Density-matrix bounds for cyclobutanone (C₄H₆O) as the C1–O bond stretches, (8e, 8o)

The model geometry is C2v, with these bond lengths in Å: C1–O 1.20; C1–C2, C1–C4 1.51; C2–C3, C3–C4 1.54; C2–H1, C2–H2, C4–H5, C4–H6 1.09; C3–H3, C3–H4 1.09. Angles: C4–C3–C2 90°, H3–C3–C2 114°, H1–C2–C3 116°. Dihedrals: H1–C2–C3–C4 116°, C4–C3–C2–C1 0°, O–C1–C2–C3 180°, H3–C3–C2–C1 about 116°. From there C1–O is set to r = 1, 1.2, 1.4, 1.7, 2, 2.4 and 3 Å, the pieces moving rigidly. At each point H is the Coulomb Hamiltonian of 8 electrons in the 8 natural orbitals of a ¹A₁ CASSCF/6-31G solution, with 15 inner orbitals (8 a₁, 1 a₂, 2 b₁, 4 b₂) kept full. This finite model is defined by its integrals in double precision, and its lower bounds say nothing about the continuum.

Orbitals at 1.2 Å (C2v labels; main atomic weights):
1 (a₁): σ(C–O, C–C); C2/C4 2p 32%, C3 2p 23%, O 2p 14%
2 (a₁): σ(C1–O); O 2p 51%, C1 2p 17%, C2/C4 2p 13%
3 (b₂): σ(C2–C3, C3–C4); C3 2p 49%, C2/C4 2p 42%
4 (b₁): π(C1–O); O 2p 64%, C1 2p 35%
5 (b₁): π*(C1–O); C1 2p 58%, O 2p 34%
6 (b₂): σ*(C2–C3, C3–C4); C3 2p 48%, C2/C4 2p 36%
7 (a₁): σ*(C1–O); C1 2p 22%, O 2p 17%, C1 2s 16%
8 (a₁): σ*(C–O, C–C); C2/C4 2p 31%, C3 2s 16%, C3 2p 15%

E(r) is H's lowest singlet eigenvalue, in millihartree (mEh) from −229.688 hartree. The correlation energy will mean its depth below the restricted Hartree–Fock solution of H that is reached from Φ, the closed-shell determinant of these orbitals with most weight in that state. How do the lower bounds hold up along this path, and do MP2 or coupled cluster fall below them?

Energy bounds are rounded outwards (lower ones down, upper ones up), and MP2, CCSD and CCSD(T) energies towards E. The bounds' gaps, and the percentages that follow, come from the printed numbers.

⟨H⟩ is linear in the one- and two-electron density matrices (the moments), so its minimum under conditions that every state obeys is a lower bound, here certified in interval arithmetic. The minimizing moments are called the optimum. With annihilators a, occupations n = a†a and their total N, ⟨B†B⟩ ≥ 0 for any linear combination B of monomials aa (D), a†a† (Q) or a†a (G). For aaa (T1) or a†aa (T2), the three-electron terms cancel in ⟨B†B + BB†⟩ ≥ 0. The moments are spin-invariant, and obey the sum rules ⟨X(N − 8)⟩ = ⟨XS_z⟩ = 0 for X = 1 or a†a.

Full CI gives the trial state Ψ (¹A₁), which is numerically exact, so the gaps below are the lower bounds' own slack.
r | natural occupations | weight of Φ | correlation energy | E ≤
1 Å | 1.99 1.98 1.98 1.96 0.04 0.02 0.02 0.01 | 0.96 | 89.8 | 22.694
1.2 Å | 1.98 1.98 1.98 1.93 0.07 0.02 0.02 0.02 | 0.94 | 112 | −112.488
1.4 Å | 1.98 1.98 1.96 1.89 0.11 0.04 0.02 0.02 | 0.91 | 138 | −93.085
1.7 Å | 1.98 1.98 1.90 1.78 0.22 0.10 0.02 0.02 | 0.83 | 176 | −9.353
2 Å | 1.98 1.98 1.77 1.55 0.45 0.23 0.02 0.02 | 0.68 | 181 | 57.66
2.4 Å | 1.98 1.98 1.48 1.20 0.80 0.52 0.02 0.02 | 0.42 | 179 | 98.027
3 Å | 1.98 1.98 1.18 1.04 0.96 0.82 0.02 0.02 | 0.25 | 189 | 110.654

Lower bounds, with each gap as a share of the correlation energy:
r | DQ | DQG | DQG+T1 | DQG+T1+T2
1 Å | −144.4 (186%) | 20.14 (2.8%) | 22.022 (0.75%) | 22.670 (0.027%)
1.2 Å | −689 (515%) | −116.25 (3.4%) | −113.803 (1.2%) | −112.581 (0.083%)
1.4 Å | −1017 (670%) | −99.12 (4.4%) | −95.60 (1.8%) | −93.520 (0.32%)
1.7 Å | −1154 (650%) | −20.79 (6.5%) | −14.46 (2.9%) | −11.038 (0.96%)
2 Å | −1151 (668%) | 44.08 (7.5%) | 51.36 (3.5%) | 54.86 (1.5%)
2.4 Å | −1104 (672%) | 88.67 (5.2%) | 94.30 (2.1%) | 96.374 (0.92%)
3 Å | −1045 (611%) | 106.10 (2.4%) | 109.528 (0.60%) | 110.379 (0.15%)
mean seconds | 0.1 | 0.2 | 0.4 | 2.3

Next is the DQG optimum, uncertified. An eigenvalue is the least value of a condition's mean square over B with coefficients of norm 1 (– if above −10⁻⁵).
r | DQG gap | largest difference from Ψ's occupations | T1 eigenvalue | T2 eigenvalue | gap closed by T1
1 Å | 2.554 | 0.0021 | −0.0067 | −0.013 | 74%
1.2 Å | 3.762 | 0.0053 | −0.0069 | −0.015 | 65%
1.4 Å | 6.035 | 0.011 | −0.0075 | −0.017 | 58%
1.7 Å | 11.437 | 0.013 | −0.015 | −0.023 | 55%
2 Å | 13.58 | 0.060 | −0.030 | −0.051 | 54%
2.4 Å | 9.357 | 0.034 | −0.039 | −0.066 | 60%
3 Å | 4.554 | 0.043 | −0.049 | −0.083 | 75%

At 1.2 Å, Ψ has the leading weights |22220000⟩ 0.937, |22202000⟩ 0.026, |21211010⟩ 0.0069 (digits are occupations of that point's natural orbitals, in order). The DQG optimum violates T1, for example on orbitals 3 [σ(C2–C3, C3–C4)], 4 [π(C1–O)] and 6 [σ*(C2–C3, C3–C4)]. For B = a₆↑a₄↑a₃↑ (braces are anticommutators), {B†, B} = n₃↑n₄↑n₆↑ + (1−n₃↑)(1−n₄↑)(1−n₆↑) = 1 − n₃↑ − n₄↑ − n₆↑ + n₃↑n₄↑ + n₃↑n₆↑ + n₄↑n₆↑ has the mean 0.002 in Ψ, but −0.004 in that optimum. Alone, this inequality gives E ≥ −116.23, closing 0.5% of the gap.

That optimum also violates T2, for example on orbitals 3 [σ(C2–C3, C3–C4)], 5 [π*(C1–O)] and 6 [σ*(C2–C3, C3–C4)]. For B = a†₅↓a₆↑a₃↑, {B†, B} = n₃↑(1−n₅↓)n₆↑ + (1−n₃↑)n₅↓(1−n₆↑) = n₅↓ − n₃↑n₅↓ + n₃↑n₆↑ − n₅↓n₆↑ has the mean 0.002 in Ψ, but −0.004 in that optimum. Alone, this inequality gives E ≥ −116.23, closing 0.5% of the gap.

At 2 Å, where the DQG gap is largest in mEh, Ψ has the leading weights |22220000⟩ 0.677, |22202000⟩ 0.156, |22111100⟩ 0.065. The DQG optimum violates T1, for example on orbitals 3 [σ(C1–O)], 4 [π(C1–O)], 5 [π*(C1–O)] and 6 [σ*(C1–O)]. Take B₁ = a₆↓a₆↑a₃↑ and B₂ = a₆↑a₅↑a₄↓.
rounded mean of | Ψ | DQG
{B₁†, B₁} = n₃↑n₆↑n₆↓ + (1−n₃↑)(1−n₆↑)(1−n₆↓) = 1 − n₃↑ − n₆↑ − n₆↓ + n₃↑n₆↑ + n₃↑n₆↓ + n₆↑n₆↓ | 0.002 | 0.001
{B₂†, B₂} = n₄↓n₅↑n₆↑ + (1−n₄↓)(1−n₅↑)(1−n₆↑) | 0.001 | −0.004
{B₁†, B₂} = −[n₆↑ + (1−n₆↑)]a†₃↑a†₆↓a₅↑a₄↓ = −a†₃↑a†₆↓a₅↑a₄↓ | 0.000 | 0.013
The last column's −0.004 for B₂ is already impossible, and the cross term makes it worse. For B = B₁ − B₂, ⟨B†B + BB†⟩ = 0.001 − 0.004 − 2×0.013 = −0.029, against 0.003 in Ψ. Alone, this 2×2 block gives E ≥ 45.31, closing 9.1% of the gap.

That optimum also violates T2, for example on orbitals 3 [σ(C1–O)], 4 [π(C1–O)], 5 [π*(C1–O)] and 6 [σ*(C1–O)]. Take B₁ = a†₃↓a₅↑a₄↑ and B₂ = a†₅↓a₆↑a₅↑.
rounded mean of | Ψ | DQG
{B₁†, B₁} = (1−n₃↓)n₄↑n₅↑ + n₃↓(1−n₄↑)(1−n₅↑) = n₃↓ − n₃↓n₄↑ − n₃↓n₅↑ + n₄↑n₅↑ | 0.002 | 0.000
{B₂†, B₂} = n₅↑(1−n₅↓)n₆↑ + (1−n₅↑)n₅↓(1−n₆↑) | 0.001 | −0.001
{B₁†, B₂} = −[n₅↑ + (1−n₅↑)]a†₄↑a†₅↓a₆↑a₃↓ = −a†₄↑a†₅↓a₆↑a₃↓ | 0.000 | 0.013
The last column's −0.001 for B₂ is already impossible, and the cross term makes it worse. For B = B₁ − B₂, ⟨B†B + BB†⟩ = 0.000 − 0.001 − 2×0.013 = −0.027, against 0.003 in Ψ. Alone, this 2×2 block gives E ≥ 44.97, closing 6.6% of the gap.

At 3 Å, Ψ has the leading weights |22220000⟩ 0.247, |22111100⟩ 0.228, |22202000⟩ 0.217. The DQG optimum violates T1, for example on orbitals 3 [σ(C1–O)], 4 [π(C1–O)], 5 [π*(C1–O)] and 6 [σ*(C1–O)]. Take B₁ = a₅↓a₅↑a₃↑ and B₂ = a₆↓a₅↑a₄↑.
rounded mean of | Ψ | DQG
{B₁†, B₁} = n₃↑n₅↑n₅↓ + (1−n₃↑)(1−n₅↑)(1−n₅↓) = 1 − n₃↑ − n₅↑ − n₅↓ + n₃↑n₅↑ + n₃↑n₅↓ + n₅↑n₅↓ | 0.374 | 0.480
{B₂†, B₂} = n₄↑n₅↑n₆↓ + (1−n₄↑)(1−n₅↑)(1−n₆↓) | 0.155 | 0.042
{B₁†, B₂} = [n₅↑ + (1−n₅↑)]a†₃↑a†₅↓a₆↓a₄↑ = a†₃↑a†₅↓a₆↓a₄↑ | −0.240 | −0.190
In the last column the cross term's size exceeds the Cauchy–Schwarz limit √(0.480×0.042) = 0.142. For B = B₁ + 2B₂, ⟨B†B + BB†⟩ = 0.480 + 4×0.042 − 4×0.190 = −0.112, against 0.034 in Ψ. Alone, this 2×2 block, the better of two tried, gives E ≥ 106.23, closing 2.9% of the gap.

MP2, CCSD (iterated from the CISD amplitudes) and CCSD(T) are floating-point values for the same H, on the restricted Hartree–Fock solution that Φ relaxes to. A value below a lower bound is marked with the first rung that shows it. A – means that the method was not run, the reference being too poor, or did not converge. A ? means that the printed bounds do not decide. Unmarked values lie above E.
r | HOMO–LUMO gap (hartree) | MP2 | CCSD | CCSD(T)
1 Å | 0.97 | 43.1 | 22.864 | 22.795
1.2 Å | 0.82 | −88.8 | −111.94 | −112.15
1.4 Å | 0.64 | −66.4 | −91.24 | −92.13
1.7 Å | 0.49 | 49.6 | −0.6 | −10.02 ?
2 Å | 0.48 | 189.0 | 72.6 | 36.6 < DQG
2.4 Å | 0.46 | 244.5 | – | –
3 Å | 0.44 | 270.7 | – | –
CCSD(T) is below this H's exact energy at 2 Å, by at least 54.86 − 36.6 = 18.26 mEh (10% of the correlation energy).

One point's lower bound and another's upper bound enclose E(3 Å) − E(1.2 Å), which the trial energies put at 223.142.
conditions | at least | at most | width over that
DQG | 106.10 − (−112.488) = 218.588 | 110.654 − (−116.25) = 226.904 | 3.7%
DQG+T1 | 109.528 − (−112.488) = 222.016 | 110.654 − (−113.803) = 224.457 | 1.1%
DQG+T1+T2 | 110.379 − (−112.488) = 222.867 | 110.654 − (−112.581) = 223.235 | 0.16%
DQG proves that 1.2 Å is the lowest of these points in this orbital space, whereas DQ cannot rule out 1 Å, 1.4 Å, 1.7 Å, 2 Å, 2.4 Å or 3 Å.